Particular solutions in a convex quadrilateral

The vertices are A(0, 0), B(6, 0), C(8, 3) and D(1, 3), anticlockwise. Enclose the lowest eigenvalues of the continuum −∇² with hard walls.

Bounds are rounded outwards (lower ones down, upper ones up), and the relative error ε is rounded up.

In polar coordinates about a corner, with θ = 0 on the next side and continuous across the polygon, write [ν] = J_ν(1.16r) sin νθ. If ν is a multiple of 180°/angle, this vanishes on both adjacent sides. The sum u of the terms below solves −∇²u = 1.16²u exactly, and is fitted to be small on the walls. Every fit starts from an accurate finite-element estimate of the level.

corner | angle | terms | r, θ at (3.5, 1.5) | value there
A | 71.57° | 0.32[2.515] + 0.25[5.030] + 0.18[7.546] | 3.808, 23.2° | 0.145
B | 123.69° | 1.1[1.455] − 0.73[2.911] + 0.73[4.366] − 0.12[5.821] − 0.87[7.276] | 2.915, 92.7° | 0.648
C | 56.31° | −0.11[3.197] + 0.1[6.393] | 4.743, 18.4° | −0.016
D | 108.43° | 0.28[1.660] − 0.4[3.320] + 0.18[4.980] + 0.17[6.640] | 2.915, 77.5° | 0.221

side | u at its midpoint, corner by corner | proved bound on its size along the side
AB | −0.00415 + 0.00414 = −0.00001 | 0.015
BC | 0.048 − 0.049 = −0.001 | 0.021
CD | −0.047 + 0.046 = −0.001 | 0.026
DA | −0.039 + 0.043 = 0.004 | 0.029

On the disc of radius 1.5 about (3.5, 1.5), the angular mean of u is 0.998 J₀(1.16r), whose square integrates to 0.998²π×1.5²(J₀² + J₁²), with J₀ = 0.375 and J₁ = 0.580 at the rim. So ‖u‖ ≥ 1.83. Then ε = (wall maximum)√area/‖u‖ ≤ 0.029√19.5/1.83 ≤ 0.070, and Moler–Payne puts a level between 1.16²/(1 ± ε), in [1.25, 1.45]. It is λ₁, since finite elements prove λ₂ ≥ 2.08. Longer sums, with the wavenumber refitted, give:

terms | relative error ε | lower | upper | time
16 | 0.039 | 1.29 | 1.41 | 0.1 s
24 | 0.00042 | 1.3502 | 1.3514 | 0.2 s
32 | 3.2×10⁻⁵ | 1.350758 | 1.350845 | 0.2 s
40 | 2.0×10⁻⁶ | 1.3507985 | 1.3508040 | 0.3 s
48 | 2.0×10⁻⁷ | 1.35080101 | 1.35080156 | 0.3 s

With one corner left out and all 32 terms placed at the others, ε is 0.0090 without B (ν = 1.455), 0.0032 without D (ν = 1.660), 0.0021 without C (ν = 3.197) and 0.00027 without A (ν = 2.515).

Higher levels are enclosed in the same way, and numbered by finite-element bounds on their neighbours.

level | the one before ≤ | the next ≥ | ε, 48 terms | enclosure
2 | 1.36 | 3.26 | 1.8×10⁻⁷ | 2.10172053 to 2.10172129
3 | 2.11 | 4.51 | 3.5×10⁻⁷ | 3.3043011 to 3.3043035
4 | 3.31 | 4.85 | 4.8×10⁻⁶ | 4.586615 to 4.586660